Choosing N-representability conditions beyond P, Q and G: 7 electrons in 6 orbitals of the radical B[O] with its B–H3 and B–H4 bonds stretched to 2.30 Å

The radical BH₂O (SMILES B[O]), with its B–H3 and B–H4 bonds stretched from 1.20 to 2.30 Å. Bond lengths in Å: B–O 1.24. We keep 7 electrons in 6 localized ROHF/cc-pVDZ orbitals of the doublet, and freeze the other 8. Filled in the mean field: 1 = sp(O), 2 = π(B–O), 3 = σ(H3–B–H4). Half filled: 4 = s(H3) − s(H4). Empty: 5 = σ*(H3–B–H4), 6 = π*(B–O).

H = Σ h_pq E_pq + ½ Σ (pq|rs)(E_pq E_rs − δ_qr E_ps), where E_pq = a_p†a_q + b_p†b_q, and a and b annihilate up and down electrons. Our bounds are for this finite model, defined by these rounded integrals, with h_pq = h_qp, (pq|rs) = (qp|rs) = (rs|pq) and all others zero. All energies are in millihartree.
h11 = −3400, h22 = −2993, h33 = −1950, h44 = −1670, h55 = −1786, h66 = −2219, h13 = 37, h15 = 91, h26 = 385, h35 = 277
(11|11) = 881, (11|22) = 623, (11|33) = 203, (11|44) = 180, (11|55) = 212, (11|66) = 420, (22|22) = 630, (22|33) = 243, (22|44) = 195, (22|55) = 250, (22|66) = 460, (33|33) = 357, (33|44) = 305, (33|55) = 358, (33|66) = 319, (44|44) = 352, (44|55) = 329, (44|66) = 222, (55|55) = 380, (55|66) = 320, (66|66) = 474
(12|12) = 63, (13|13) = 1, (14|14) = 4, (15|15) = 6, (16|16) = 34, (23|23) = 5, (24|24) = 1, (25|25) = 6, (26|26) = 117, (34|34) = 109, (35|35) = 105, (36|36) = 33, (45|45) = 123, (46|46) = 2, (56|56) = 32
(11|13) = −2, (11|15) = −56, (11|26) = −191, (11|35) = −48, (22|13) = −7, (22|15) = −27, (22|26) = −135, (22|35) = −69, (33|13) = −3, (33|15) = 10, (33|26) = 44, (33|35) = −47, (44|13) = 3, (44|15) = 9, (44|26) = 14, (44|35) = 53, (55|13) = −2, (55|15) = 10, (55|26) = 41, (55|35) = −28, (66|13) = −10, (66|15) = −6, (66|26) = −3, (66|35) = −109
(12|16) = −42, (12|23) = −1, (12|36) = 1, (12|56) = 1, (13|26) = −3, (13|35) = 7, (14|34) = 6, (14|45) = 7, (15|26) = 19, (15|35) = 2, (16|23) = −3, (16|25) = 4, (16|36) = −10, (16|56) = 9, (23|25) = −5, (23|36) = 13, (23|56) = −12, (25|36) = −12, (25|56) = 12, (26|35) = −23, (34|45) = 109, (36|56) = −32

How cheaply can we bound the energy E of the lowest doublet to within 2? The variational 2-RDM (two-electron reduced density matrix) lower bound, or bootstrap, is a semidefinite program. Its unknowns are the one- and two-body moments (expectation values), and it minimizes ⟨H⟩ under conditions that the true state meets. The moments that it finds, the minimizer, need not be those of any state. They can be taken real, and averaged over spin rotations and the changes of orbitals' signs that leave H unchanged. For an open shell, averaging over rotations makes the program smaller but the bound weaker. We start with the sum rules ⟨N⟩ = 7, ⟨E_pq N⟩ = 7⟨E_pq⟩ and ⟨S²⟩ = ¾, and with ⟨O†O⟩ ≥ 0 for every O that removes two electrons (the P condition), adds two (Q) or moves one (G). At each step we try further conditions, going on to larger ones, up to a limit, if none gains much. We shortlist them by their results, and from that list keep the cheapest that meets the target, or else the cheapest that gains at least half as much as the best.

For orbital 1, say, α1 = a1†a1, β1 = b1†b1, α1′ = 1 − α1, n1 = E11, m1 = 2 − n1, q1 = n1 − 1, S1 is its spin, and z1, s1 and d1 project on zero, single and double occupation. A configuration lists the number of electrons in each orbital. The upper bound comes from a truncated configuration-interaction (CI) trial state, here CI in the configurations 222100, 221110, 220120, 202102, 211111, 212101, 201112, 200122, 112111, 210121, 122110 and 121120, at −11211.32. Its main configurations, with their weights rounded down, are 222100 76.4%, 221110 13.2%, 220120 7.2%, 202102 1.3%, 211111 0.65%, 212101 0.33%. We build several such states with the help of full CI, which is affordable here, and pick one with a small error. Full CI also guides the search, by showing how much is left to gain. Numbers are computed in floating point unless they are called proved. Proved bounds are rounded outwards. Unproved energies and gains can be off by 1 in their last digit, as we round them so that they add up. Working uses the printed numbers, an expectation value given without working uses the unrounded moments, and a 0 may be a small number rounded.

Step 1. P, Q and G give −11219.55, which leaves a gap of 8.23. We show a few of the moments, rounded, in units of 10⁻⁴. We mostly pick ones that differ a lot from the trial state's, or that a test below depends on.
moment | meaning | trial state | minimizer
z2 | π(B–O) empty | 181 | 221
z3 | σ(H3–B–H4) empty | 745 | 985
m3n5 | holes in σ(H3–B–H4) times electrons in σ*(H3–B–H4) | 4408 | 4702
S2·S4 | spin correlation of π(B–O) and orbital 4 | 7 | 115
S3·S5 | spin correlation of σ(H3–B–H4) and σ*(H3–B–H4) | 336 | 184
S4·S6 | spin correlation of orbital 4 and π*(B–O) | −44 | 81
E53² | a pair from σ(H3–B–H4) to σ*(H3–B–H4) | −4829 | −5616
Against the trial state, the minimizer changes the terms of H that move no electrons by +3.4. Among the others, it saves most on moving a pair from σ(H3–B–H4) to σ*(H3–B–H4) (−8.3), then a pair from σ(H3–B–H4) to π*(B–O) (−3.8), then a pair from π(B–O) to π*(B–O) (−3.0).

To find the numbered tests, we scan thousands of simple inequalities at the minimizer, and pick a few that it breaks, favouring short ones with a large estimated gain. For contrast, we sometimes add one that it meets.

(1) The spin of orbital 4 can couple to π(B–O) only while that holds one electron, and S2·S4 is −¾ in a singlet and ¼ in a triplet. So S2·S4 ≤ ¼ s2.
⟨¼ s2 − S2·S4⟩ = ¼(195) − 115 ≈ −66, which is impossible. The trial state gives 20.1.

(2) X = α4 + α5 − α3′ takes integer values, so X(X − 1) ≥ 0.
⟨½X(X − 1)⟩ = ⟨α3′ − α3′α4 − α3′α5 + α4α5⟩ = 1371 − 883 − 1114 + 526 = −100, which is impossible. The trial state gives 28.

(3) W = 3 S3·S4 − 5 S3·S5 vanishes unless σ(H3–B–H4) has an unpaired electron. If only orbital 4 has one too, W ≥ −9/4, and if only 5 has, W ≥ −5/4. If both have, W is −½ in the quartet and −3 or 4 in the doublets. So W ≥ −3 s3.
⟨3 s3 + 3 S3·S4 − 5 S3·S5⟩ = 3(774) + 3(−596) − 5(184) = −386, which is impossible. The trial state gives 243.

Erdahl's T1 condition is ⟨O†O + OO†⟩ ≥ 0 for any sum O of products of three annihilators. The three-body terms cancel. T2 is like T1, but for products of a creator followed by two annihilators. Braces limit O to some orbitals. Three sets in braces give the orbitals for each of O's three factors. Doublet or quartet limits O to that spin. We can ask that a few orbitals have a positive reduced density matrix, with only the electron numbers and spins that the other orbitals can complete. Its higher moments are new unknowns, shared with any other condition on those orbitals.
A condition's cost is its number of Lagrange multipliers: one for an equation or inequality, and r(r + 1)/2 for each spin block with r rows, which makes 2034 for P, Q and G. Its least eigenvalue is that of its matrix at the current minimizer, in the moments' units, with a row for each distinct product of operators. Its gain is the rise in the bound when we add it and solve again. A density matrix has a row for each allowed state. Higher moments are chosen to make the least eigenvalue as large as possible, even where kept conditions share them.
To search for good orbitals for a type of condition, we estimate the gains of many choices, solve with up to three of the most promising, and list the best. Other candidates may just take the orbitals of a numbered test. In all we solve with 16 conditions, and list 10.
condition | cost | least eigenvalue | gain
density matrix of {2,4} | 15 | −33 | 0.29
(2) for every choice of orbitals | 20 | – | 0.93
(1) for every choice of orbitals | 30 | – | 0.72
T2 on {3,5}†{4}{3,5} | 46 | −189 | 1.33
density matrix of {3,4,5} | 104 | −12 | 2.63
(3) for every choice of orbitals | 120 | – | 0.59
quartet T2 on {2,3,5}†{2,4,5}{3,4,5} | 171 | −190 | 1.33
T1 on {3,4,5,6} | 220 | −100 | 3.40
density matrices of {2,4,6}, {3,4,5} and {3,4,6} | 312 | −12 | 3.06
T1 on {2,5,6}{2,5,6}{3,4,5} | 328 | −105 | 2.67
We keep the density matrix of {3,4,5}, and the gap falls to 5.60.

Step 2.
moment | meaning | trial state | minimizer
d6 | π*(B–O) doubly occupied | 181 | 264
m2m3 | holes in π(B–O) times holes in σ(H3–B–H4) | 186 | 644
m3n6 | holes in σ(H3–B–H4) times electrons in π*(B–O) | 186 | 700
q4n6 | excess electrons in orbital 4 times electrons in π*(B–O) | 0 | 213
E63² | a pair from σ(H3–B–H4) to π*(B–O) | 0 | −1219

(4) This tests the amplitude for moving two electrons from π(B–O) and σ*(H3–B–H4) to σ(H3–B–H4) and π*(B–O) with the T2 operators u = b6†a2a6 and v = b5†a3a6, writing (u,v) for ⟨u†v + vu†⟩.
(u,u) = ⟨α2α6β6′ + α2′α6′β6⟩ = ⟨α6 − α2′α6 + α2′β6 − α6β6⟩ = 291 − 266 + 244 − 264 = 5
(v,v) = ⟨α3β5′α6 + α3′β5α6′⟩ = ⟨α6 + α3′β5 − α3′α6 − β5α6⟩ = 291 + 1194 − 161 − 121 = 1203
(u,v) = ⟨−a3†b6†b5a2⟩ = −244
For O = 7u + v, (O,O) = 49(5) + 1203 + 14(−244) = −1968, which is impossible. The trial state gives 786.

(5) An orbital that is empty or doubly occupied acts as a spin ½ (Anderson's pseudospin), which adding a pair flips. W = ¼[(n4 − 1)(n6 − 1) + (E46² + E64²)] is a product of the pseudospins of orbital 4 and π*(B–O). It is ¼ or −¾ if neither is singly occupied, and otherwise 0. So W ≤ ¼(1 − s4).
⟨¼(1 − s4) − W⟩ = ⟨¼ + ¼ q4 − ¼ s4 − ¼ q4n6 − ½ E64²⟩ = 2500 + ¼(23) − ¼(9944) − ¼(213) − ½(11) = −39, which is impossible. The trial state gives 0.

We solve with 15 conditions, and list 9.
condition | cost | least eigenvalue | gain
(4) with any coefficients | 3 | −42 | 0.42
density matrix of {4,6} | 15 | −20 | 0.13
quartet T2 on {2,5,6} | 45 | −27 | 0.08
T2 on {5,6}†{6}{2,3} | 46 | −67 | 0.47
quartet T2 on {3,5,6}†{2,5,6}{3,5,6} | 171 | −54 | 0.79
T1 on {3,4,5,6} | 220 | −49 | 0.85
T1 on {2,3,5,6} | 220 | −110 | 1.94
T2 on {3,5,6}†{2,3}{2,6} | 276 | −89 | 1.17
doublet T2 on {2,6}†{3,6}{2,3,5,6} | 300 | −98 | 1.03
We keep T1 on {2,3,5,6}, and the gap falls to 3.66.

Step 3.
moment | meaning | trial state | minimizer
S2·S3 | spin correlation of π(B–O) and σ(H3–B–H4) | −45 | −92
S2·S4 | spin correlation of π(B–O) and orbital 4 | 7 | 63
S4·S6 | spin correlation of orbital 4 and π*(B–O) | −44 | 92
E63² | a pair from σ(H3–B–H4) to π*(B–O) | 0 | −663
E52E63 | electrons from π(B–O) to σ*(H3–B–H4) and from σ(H3–B–H4) to π*(B–O) | 905 | 1262

(6) X = β4 + α6 − α2′ takes integer values, so X(X − 1) ≥ 0.
⟨½X(X − 1)⟩ = ⟨α2′ − α2′β4 − α2′α6 + β4α6⟩ = 254 − 158 − 232 + 107 = −29, which is impossible. The trial state gives 32. Mixing in 29/61 ≈ 48% of the trial state would repair it, so alone it can close at most that much of the gap.

T2′ extends T2 by letting each of its two squares add its own single annihilators, on any of the same orbitals, to O. A triangle inequality says that the probabilities of an occupation pattern on three spin orbitals and of its opposite have a nonnegative sum.
We solve with 24 conditions, and list 12. From a long list like this one we also drop some at random, but never the best of all.
condition | cost | least eigenvalue | gain
(6) alone | 1 | – | 0.07
quartet T2 on {3,6}†{2}{1,3,6} | 21 | −20 | 0.13
(6) for every choice of orbitals | 60 | – | 0.07
T2 on {3,5,6}†{2,3}{2,6} | 276 | −19 | 0.19
quartet T2 on {2,3,5,6} | 300 | −20 | 0.33
density matrices of {2,3,5}, {2,3,6} and {2,4,6} | 312 | −13 | 0.50
all triangle inequalities | 440 | −28 | 0.07
T2′ on {3,4,6}†{2,6}{2,3,6} | 573 | −92 | 0.24
T1 on {2,3,4,5,6} | 875 | −109 | 0.67
quartet T2 on {2,3,4,5,6} | 1275 | −35 | 0.58
T2 on {3,4,5,6}†{2,3,6}{2,5,6} | 1896 | −92 | 0.36
T1 on {1,3,6}{1,2,5,6}{2,3,4,5,6} | 1901 | −98 | 0.87
We keep the density matrices of {2,3,5}, {2,3,6} and {2,4,6}, and the gap falls to 3.16.

Step 4.
moment | meaning | trial state | minimizer
s4 | orbital 4 singly occupied | 10000 | 9963
S2·S4 | spin correlation of π(B–O) and orbital 4 | 7 | 30
S4·S6 | spin correlation of orbital 4 and π*(B–O) | −44 | −1
E61² | a pair from sp(O) to π*(B–O) | 0 | −435
E63² | a pair from σ(H3–B–H4) to π*(B–O) | 0 | −538
Against the trial state, the minimizer changes the terms of H that move no electrons by +4.1. Among the others, it saves most on moving a pair from σ(H3–B–H4) to π*(B–O) (−1.8), then a pair from sp(O) to π*(B–O) (−1.5), then two electrons from π(B–O) and σ(H3–B–H4) to σ*(H3–B–H4) and π*(B–O) (−1.3).

(7) While sp(O) holds one electron, the other orbitals have spin 0 or 1, to make ½ in all. Then S1·S = ½(S² + S1² − (S − S1)²) is ¾ or −¼. So S1·S ≤ ¾ s1.
⟨S1·S⟩ = ⟨¾ s1 + S1·S2 + S1·S3 + S1·S4 + S1·S5 + S1·S6⟩ = ¾(32) + (−1) + 2 + (−5) + (−1) + 1 = 20
⟨¾ s1 − S1·S⟩ = ¾(32) − 20 = 4, so it holds. The trial state gives 7.3.

We solve with 9 conditions, and list 5.
condition | cost | least eigenvalue | gain
all triangle inequalities | 440 | 2.0 | 0.00
doublet T2 on {2,5,6}†{3,5}{2,3,6} | 561 | −5.2 | 0.03
T1 on {1,2,3,5,6} | 875 | −13 | 0.50
T1 on {1,3,6}{1,2,5,6}{2,3,4,5,6} | 1901 | −11 | 0.43
T1 on {3,5,6}{1,2,4,5,6}{2,3,4,5,6} | 1960 | −16 | 0.74
We keep T1 on {1,2,3,5,6}, and the gap falls to 2.66.

Step 5.
moment | meaning | trial state | minimizer
s4 | orbital 4 singly occupied | 10000 | 9963
S2·S4 | spin correlation of π(B–O) and orbital 4 | 7 | 33
S4·S6 | spin correlation of orbital 4 and π*(B–O) | −44 | −5
E61² | a pair from sp(O) to π*(B–O) | 0 | −431
E63² | a pair from σ(H3–B–H4) to π*(B–O) | 0 | −396

We solve with 16 conditions, and list 10.
condition | cost | least eigenvalue | gain
T1 on {1,3,4,5} | 220 | −6.4 | 0.06
T2 on {1,2,3,5}†{4,5}{2,3,4} | 1200 | −19 | 0.06
quartet T2 on {2,3,4,5,6} | 1275 | −23 | 0.13
density matrices of {2,3,4,5} and {2,3,5,6} | 1692 | −0.92 | 0.97
T1 on {3,5,6}{1,2,4,5,6}{2,3,4,5,6} | 1960 | −11 | 0.37
all of T1 | 2695 | −13 | 0.43
quartet T2 on {1,2,3,5,6}†{1,3,4,5,6}{2,3,4,5,6} | 2850 | −27 | 0.24
T2′ on {3,4,5,6} | 2928 | −8.4 | 0.19
quartet T2 | 4095 | −27 | 0.25
T2′ on {2,3,4,5,6} | 10455 | −94 | 0.89
We keep the density matrices of {2,3,4,5} and {2,3,5,6}, and the gap falls to 1.69.

These five additions cost 3203, and meet the target. Leaving out each addition in turn would lose 0.00, 0.00, 0.02, 0.10 and 0.97. So T1 on {1,2,3,5,6}, the costliest that the target can spare, could now be dropped, which would save 875 and leave a gap of 1.79. For comparison, P, Q and G would leave 2.28 with all of T1 at a cost of 2695, or 1.36 with all of T2′ at a cost of 30201.

For the member of the multiplet with Sz = S, which S₊ annihilates, instead of the average over rotations, P, Q and G alone would cost 5772 and leave an energy gap of 4.41.

For the conditions that we kept, the Lagrange multipliers write H as a constant plus terms with nonnegative expectation values (a sum-of-squares certificate, too long to print). Rounding them and the trial state, checking in exact arithmetic and rounding the result outwards proves −11213.01 ≤ E ≤ −11211.31.
Evaluating the certificate in the trial state shows where the remaining gap is, rounded so as to add up: 0.02 in P, 0.35 in Q, 0.55 in G, 0.01 in the density matrix of {3,4,5}, 0.04 in the density matrices of {2,3,5}, {2,3,6} and {2,4,6}, 0.44 in T1 on {1,2,3,5,6} and 0.28 in the density matrices of {2,3,4,5} and {2,3,5,6}. The other condition has under 0.01. Full CI gives −11212.59, so 1.27 of the gap is the trial state's own error.